A sum of squares for a Heisenberg magnet on a wheel with six spokes

Site i has spin sᵢ and spin vector Sᵢ (ħ = 1). Enclose the lowest eigenvalue E₀ of
  H = S₁·S₂ + S₁·S₆ + S₁·S₇ + S₂·S₃ + S₂·S₇ + S₃·S₄ + S₃·S₇ + S₄·S₅ + S₄·S₇ + S₅·S₆ + S₅·S₇ + S₆·S₇, with all spins 1/2

Bounds are rounded outwards (lower ones down, upper ones up). Percentages come from the rounded numbers as printed.

The aim is to write the energy as a constant plus squares A†A, whose means cannot be negative. Write [i j] for 4Sᵢ·Sⱼ. For spins ½, [i j]² = 3 − 2[i j] and [i j][j k] + [j k][i j] = 2[i k]. H is unchanged by the site permutations (1 2 3 4 5 6) and (1 3)(4 6). Average the ground state over the group that these generate, and write ≃ between operators that then have equal means. Let K = 4H ≃ 6[1 2] + 6[1 7], and take
  A₁ = 11 − [1 7] + [2 7] − [3 7] + 3[4 5] + [4 7] + 3[5 6] + 3[5 7] + [6 7]
    A₁² = 217 − 24[1 7] + 20[2 7] − 24[3 7] + 54[4 5] + 38[4 7] + 54[5 6] + 60[5 7] + 38[6 7] − 2[1 2] + 2[1 3] − 6[1 7][4 5] − 2[1 4] − 6[1 7][5 6] − 6[1 5] − 2[1 6] − 2[2 3] + 6[2 7][4 5] + 2[2 4] + 6[2 7][5 6] + 6[2 5] + 2[2 6] − 6[3 7][4 5] − 2[3 4] − 6[3 7][5 6] − 6[3 5] − 2[3 6] + 20[4 6] + 6[4 5][6 7] + 6[4 7][5 6] ≃ 217 + 108[1 7] + 100[1 2] + 14[1 3] + 2[1 4]
Let W = A₁², and compare it with the energy term by term:
operator | coefficient in W | in 18K
[1 2] | 100 | 108
[1 7] | 108 | 108
[1 3] | 14 | 0
[1 4] | 2 | 0
1 | 217 | 0
So 18K ≃ W − 217 + 8[1 2] − 14[1 3] − 2[1 4]. As ⟨W⟩ ≥ 0 and each bracket is −3 or 1, 4E₀ ≥ (−217 − 24 − 14 − 2)/18 = −257/18 ≥ −14.2778.

For an upper bound, take −2a + 3b + 4c + 3d, where a = (1,2)(3,4)(5,7), b = (1,6)(2,3)(5,7), c = (1,2)(3,7)(4,5), d = (2,7)(3,6)(4,5) are products of singlets (↑↓ − ↓↑)/√2, with the free spin up. Between two of them, Sᵢ·Sⱼ is −3/4 or 3/4 times the overlap if their bonds link i to j in an odd or even number of steps, and otherwise 0. So
  ⟨a|H|a⟩ = (3/4)(−1 − 1 − 1) = −9/4
  ⟨a|b⟩ = −1/4, ⟨a|H|b⟩ = (−3/16)(−1 − 1 − 1 − 1 − 1) = 15/16
  ⟨a|c⟩ = −1/2, ⟨a|H|c⟩ = (−3/8)(−1 − 1 − 1 − 1 + 1 − 1) = 3/2
  ⟨a|d⟩ = 1/8, ⟨a|H|d⟩ = (3/32)(−1 + 1 + 1 + 1 − 1 − 1 − 1 − 1 + 1 − 1 − 1 + 1) = −3/16
  ⟨b|H|b⟩ = (3/4)(−1 − 1 − 1) = −9/4
  ⟨b|c⟩ = 1/8, ⟨b|H|c⟩ = (3/32)(−1 − 1 − 1 − 1 + 1 − 1 − 1 − 1 + 1 − 1 − 1 + 1) = −9/16
  ⟨b|d⟩ = −1/8, ⟨b|H|d⟩ = (−3/32)(−1 − 1 + 1 − 1 − 1 + 1 + 1 − 1 + 1 + 1 − 1 − 1) = 3/16
  ⟨c|H|c⟩ = (3/4)(−1 − 1 − 1) = −9/4
  ⟨c|d⟩ = −1/4, ⟨c|H|d⟩ = (−3/16)(−1 + 1 + 1 + 1 − 1 − 1 − 1 + 1) = 0
  ⟨d|H|d⟩ = (3/4)(−1 − 1) = −3/2
and ⟨H⟩ = [4·(−9/4) − 12·(15/16) − 16·(3/2) − 12·(−3/16) + 9·(−9/4) + 24·(−9/16) + 18·(3/16) + 16·(−9/4) + 9·(−3/2)]/[4 − 12·(−1/4) − 16·(−1/2) − 12·(1/8) + 9 + 24·(1/8) + 18·(−1/8) + 16 + 24·(−1/4) + 9] = −75/26 ≤ −2.8846.

Hence −3.5695 ≤ E₀ ≤ −2.8846, a gap of 24% of the trial energy's depth below the spectrum's mean (at 0). Numerically (uncertified) E₀ ≈ −3.1180, so the lower bound has 66% of the slack.